Which solvable potential comes closest to a Coulomb potential with an exponential core in two dimensions?

In the continuum in two dimensions, H = −½∇² + V(r) in atomic units, with V(r) = −1/r + 0.5e^(−0.5r). With n radial nodes, bound the levels (n = 0, m = 0), (n = 0, |m| = 1), (n = 0, |m| = 2) and (n = 2, m = 0) by pointwise comparison with solvable potentials. Errors, in brackets, are relative to the binding energy.

Bounds are rounded outwards (lower ones down, upper ones up). Errors and the gap come from the printed numbers.

Let U be V plus the centrifugal term. If U − W ≥ c everywhere, min–max puts each level above c plus W's level, and U − W ≤ c puts it below. Each c is proved in interval arithmetic, for rounded parameters. Only some of the forms tried are listed. On each side the last is the best, leaving aside any that barely improves on a simpler one. Errors are measured from the middle of the node count's interval.

For n = 0, m = 0, U = −1/r + 0.5e^(−0.5r) − 0.125/r², and a validated node count gives −1.60632 < E < −1.60631.
- The Coulomb form, W = ½[s(s − 1)/r² − b/r], has the level ½[−b²/(2n + 2s)²]. With s = 0.5 and b = 2: W = −0.125/r² − 1/r and U − W ≥ 0, tightest at r = ∞. Adding ½[−(2/1)²] ≈ −2.000 gives E ≥ −2.00 (25%).
- The Eckart form, W = ½[s(s − 1)α²/sinh²(αr) − bα coth(αr)], has the level ½[−b²/(2n + 2s)² − α²(n + s)²] if b > 2α(n + s)². With α = 0.77, s = 0.5 and b = 2: W = −0.0741125/sinh²(0.77r) − 0.77 coth(0.77r) and U − W ≥ 0.46326, tightest at r ≈ 0.50. Adding ½[−(2/1)² − 0.385²] ≈ −2.07411 gives E ≥ −1.6109 (0.29%).
- From below, the search found no gain from moving s away from 0.5 in the Coulomb form.
- Coulomb, with s = 0.5 and b = 1.97: W = −0.125/r² − 0.985/r and U − W ≤ 0.3814, tightest at r ≈ 0.26. Adding ½[−(1.97/1)²] ≈ −1.9405 gives E ≤ −1.559 (2.9%).
- Eckart, with α = 0.41, s = 0.5 and b = 1.98: W = −0.0210125/sinh²(0.41r) − 0.4059 coth(0.41r) and U − W ≤ 0.4082, tightest at r ≈ 0.25 and ∞. Adding ½[−(1.98/1)² − 0.205²] ≈ −1.9812 gives E ≤ −1.573 (2.1%).
- From above, the search found no gain from moving s away from 0.5 in the Coulomb form.
The gap is 2.4%. This is how far the two best curves lie from U:
r | 0.055 | 0.17 | 0.43 | 0.87 | 1.5
probability inside r | 2% | 14% | 50% | 85% | 98%
Eckart, below | 0.0094 | 0.0049 | 0.0002 | 0.0047 | 0.0267
Eckart, above | 0.1075 | 0.0053 | 0.0113 | 0.0550 | 0.1040

For n = 0, |m| = 1, U = −1/r + 0.5e^(−0.5r) + 0.375/r², and a validated node count gives −0.11538 < E < −0.11537.
- Kratzer, with s = 1.24 and b = 0.802: W = 0.1488/r² − 0.401/r and U − W ≥ −0.06972, tightest at r ≈ 1.0 and 5.1. Adding ½[−(0.802/2.48)²] ≈ −0.05229 gives E ≥ −0.1221 (5.8%).
- Kratzer, with s = 2.3 and b = 2.02: W = 1.495/r² − 1.01/r and U − W ≤ 0.0002, tightest at r ≈ 4.1 and ∞. Adding ½[−(2.02/4.6)²] ≈ −0.0964 gives E ≤ −0.096 (17%).
- The trigonometric Rosen–Morse form, W = ½[s(s − 1)α²/sin²(αr) − bα cot(αr)], has the level ½[−b²/(2n + 2s)² + α²(n + s)²] inside a wall at π/α. With α = 0.13, s = 1.5 and b = 0.882: W = 0.0063375/sin²(0.13r) − 0.05733 cot(0.13r) and U − W ≤ −0.08379, tightest at r ≈ 3.4 and 10. Adding ½[0.195² − (0.882/3)²] ≈ −0.024206 gives E ≤ −0.1079 (6.5%).

For n = 0, |m| = 2, U = −1/r + 0.5e^(−0.5r) + 1.875/r², and a validated node count gives −0.062381 < E < −0.062380.
- Kratzer, with s = 2.48 and b = 1.47: W = 1.8352/r² − 0.735/r and U − W ≥ −0.0235, tightest at r ≈ 8.5. Adding ½[−(1.47/4.96)²] ≈ −0.04392 gives E ≥ −0.0675 (8.2%).
- The Pöschl–Teller form, W = ½[α²s(s − 1)/sinh²(αr) − α²b(b + 1) sech²(αr)], has the level ½[−α²(b − s − 2n)²] if b > s + 2n. With α = 0.1, s = 2.07 and b = 4.13: W = 0.0110745/sinh²(0.1r) − 0.1059345 sech²(0.1r) and U − W ≥ −0.041649, tightest at r ≈ 5.9 and 13. Adding ½[−(0.1·2.06)²] ≈ −0.021218 gives E ≥ −0.06287 (0.78%).
- Pöschl–Teller, with α = 0.075, s = 2.5 and b = 6.98: W = 0.010546875/sinh²(0.075r) − 0.156657375 sech²(0.075r) and U − W ≤ 0.0002, tightest at r ≈ 9.4 and ∞. Adding ½[−(0.075·4.48)²] ≈ −0.05645 gives E ≤ −0.0562 (9.9%).
- Kratzer, with s = 3.38 and b = 2.51: W = 4.0222/r² − 1.255/r and U − W ≤ 0.00781, tightest at r ≈ 6.4 and 15. Adding ½[−(2.51/6.76)²] ≈ −0.06893 gives E ≤ −0.0611 (2.1%).
- Trigonometric Rosen–Morse, with α = 0.048, s = 3.13 and b = 2.04: W = 0.0076802688/sin²(0.048r) − 0.04896 cot(0.048r) and U − W ≤ −0.01953, tightest at r ≈ 5.6 and 13. Adding ½[0.15024² − (2.04/6.26)²] ≈ −0.04181 gives E ≤ −0.0613 (1.7%).

For n = 2, m = 0, U = −1/r + 0.5e^(−0.5r) − 0.125/r², and a validated node count gives −0.06157 < E < −0.06156.
- Coulomb, with s = 0.5 and b = 2: W = −0.125/r² − 1/r and U − W ≥ 0, tightest at r = ∞. Adding ½[−(2/5)²] ≈ −0.08000 gives E ≥ −0.0800 (30%).
- Eckart, with α = 0.073, s = 0.5 and b = 2: W = −0.000666125/sinh²(0.073r) − 0.073 coth(0.073r) and U − W ≥ 0.02032, tightest at r ≈ 10. Adding ½[−(2/5)² − 0.1825²] ≈ −0.09665 gives E ≥ −0.0764 (24%).
- Pöschl–Teller, with α = 0.044, s = 0.5 and b = 9.59: W = −0.000242/sinh²(0.044r) − 0.0983082408 sech²(0.044r) and U − W ≤ 0.00004, tightest at r ≈ 17 and ∞. Adding ½[−(0.044·5.09)²] ≈ −0.02508 gives E ≤ −0.0250 (59%).
- Coulomb, with s = 0.5 and b = 1.26: W = −0.125/r² − 0.63/r and U − W ≤ 0, tightest at r ≈ 2.0 and ∞. Adding ½[−(1.26/5)²] ≈ −0.03175 gives E ≤ −0.0317 (49%).
- Trigonometric Rosen–Morse, with α = 0.059, s = 1 and b = 1.21: W = −0.035695 cot(0.059r) and U − W ≤ −0.03557, tightest at r ≈ 2.8 and 20. Adding ½[0.177² − (1.21/6)²] ≈ −0.00467 gives E ≤ −0.0402 (35%).

By these comparisons, the step from (n = 0, |m| = 2) up to (n = 2, m = 0) is between −0.016 and 0.023, which leaves their order open.